Closed-form bounds for a C₂₂H₁₆ hydrocarbon with four hexagons in the Hubbard model

The molecule is C₂₂H₁₆, with the SMILES C=Cc1cccc(-c2c3ccccc3cc3ccccc23)c1. Its 22 carbons, numbered in that order, have one π orbital each, and the 25 bonds are 1–2–…–21, 3–22, 7–22, 8–21, 9–14 and 16–21. The Hamiltonian is H = −t Σ hᵢⱼ + U Σ nᵢ↑nᵢ↓, where hᵢⱼ = Σσ (c†ᵢσ cⱼσ + h.c.) hops along a bond. Here t = 1 and U = 4, so energies are in units of t.

We bracket E₀, the lowest energy of this finite lattice model with 22 π electrons, from the bond graph and its spectrum. Working figures are rounded, while bounds come from interval arithmetic.

Bounds are rounded outwards (lower ones down, upper ones up), and working figures to the nearest. Gaps and percentages come from the printed bounds, and a percentage after “at least” is rounded down.

The graph is bipartite, with the 11 atoms 1, 3, 5, 7, 9, 11, 13, 15, 17, 19 and 21 on one sublattice and 11 on the other, so by Lieb's theorem the ground state has spin 0. Its adjacency matrix A has no zero eigenvalues, and the eigenvalues are ±x, where y = x² solves y¹¹ − 25y¹⁰ + 265y⁹ − … − 64 = 0. So x = 2.5085, 2.1589, 2, 1.6495, 1.4142, 1.3225, 1 (three times), 0.6702 and 0.3572. Dropping the repulsion gives E₀ ≥ −2Σx ≥ −30.163.

Langer and Mattis's bound splits H − 22 by spin, into two copies of Tσ + Σsᵢ(nᵢσ − ½), where Tσ is one spin's hopping and sᵢ = 2nᵢ,−σ − 1 = ±1 is conserved. With s the diagonal matrix of those signs, each is at least −½tr√(A² + 1 − (As + sA)). Changing sign on one sublattice reverses only the last term, so by concavity it can be dropped:
E₀ ≥ 22 − tr√(A² + 1) ≈ 22 − 2(2.7005 + 2.3793 + 2.2361 + 1.9290 + 1.7320 + 1.6580 + 3×1.4142 + 1.2038 + 1.0619) = −16.2864, and the certified bound is E₀ ≥ −16.287.

Counting closed walks avoids the eigenvalues. From tr A² = 50, Jensen's inequality gives E₀ ≥ 22 − 22√(25/11 + 1) ≥ −17.800. The graph has 25 bonds, 35 two-bond paths, 50 three-bond paths, seven three-armed stars and four 6-cycles, so tr A⁴ = 2×25 + 4×35 = 190 and tr A⁶ = 2×25 + 12×35 + 6×50 + 12×7 + 12×4 = 902. The Gauss rule with these moments of y = x² has nodes at the roots of 70y² − 431y + 375, 1.04868 and 5.10846, with weights 15.36688 and 6.63312. It can only overestimate √(y + 1), whose fourth derivative is negative, so E₀ ≥ −16.389, which recovers 93% of the 1.513 that Jensen lost.

For upper bounds, let the two spins fill the negative levels of −A with opposite staggered potentials ±Δ. At Δ = 1.5, with ω = √(x² + Δ²), each eigenvalue ±x contributes −x²/ω to the hopping energy and Δ/ω to the total staggered moment.

x | eigenvalues | ω | x²/ω | Δ/ω
2.5085 | 2 | 2.923 | 2.153 | 0.513
2.1589 | 2 | 2.629 | 1.773 | 0.571
2.0000 | 2 | 2.500 | 1.600 | 0.600
1.6495 | 2 | 2.230 | 1.220 | 0.673
1.4142 | 2 | 2.062 | 0.970 | 0.727
1.3225 | 2 | 2.000 | 0.875 | 0.750
1.0000 | 6 | 1.803 | 0.555 | 0.832
0.6702 | 2 | 1.643 | 0.273 | 0.913
0.3572 | 2 | 1.542 | 0.083 | 0.973

The hopping energy is −21.224, and the moment per atom is m = 0.7469. Each atom's double occupancy is (1 − mᵢ²)/4, and uneven moments only lower the total, so this spin-density wave's repulsion is at most 22(1 − m²) ≈ 9.727, and E₀ ≤ −11.496. A self-consistent unrestricted determinant reaches −11.540, with |n↑ − n↓| = 0.87 (1), 0.78 (15), 0.77 (2, 4, 6, 10, 13, 17, 20, 22), 0.76 (5, 11, 12, 18, 19), 0.69 (8), 0.68 (9, 21) and 0.67 (3, 7, 14, 16) on the atoms in brackets.

A product of singlets puts the six-electron ground state on the hexagons {3, 4, 5, 6, 7, 22}, {9, 10, 11, 12, 13, 14} and {16, 17, 18, 19, 20, 21} (at most −3.6687 each) and the two-electron one on 1–2 (2 − √8 = −0.8284), and leaves one electron on each of atoms 8 and 15. The other six bonds average to zero, so E₀ ≤ −11.834.

With the product of singlets, −16.287 ≤ E₀ ≤ −11.834, a gap of 38% of that state's binding energy from separate atoms. A matrix-product state of bond dimension 200 reaches −14.146, so at least 51% of that gap is on the upper side. Redoing the closed-form constructions at other U, with Δ retuned (to 0, the free determinant, for U ≤ 2), gives:

U | E₀ ≥ | ≤ spin-density wave | ≤ product of singlets | gap to the best of these
0.5 | −27.578 | −27.412 | −23.591 | 0.61%
1 | −25.308 | −24.662 | −21.364 | 2.6%
2 | −21.556 | −19.162 | −17.464 | 12%
8 | −10.537 | −6.107 | −6.616 | 59%
16 | −5.925 | −3.106 | −3.427 | 73%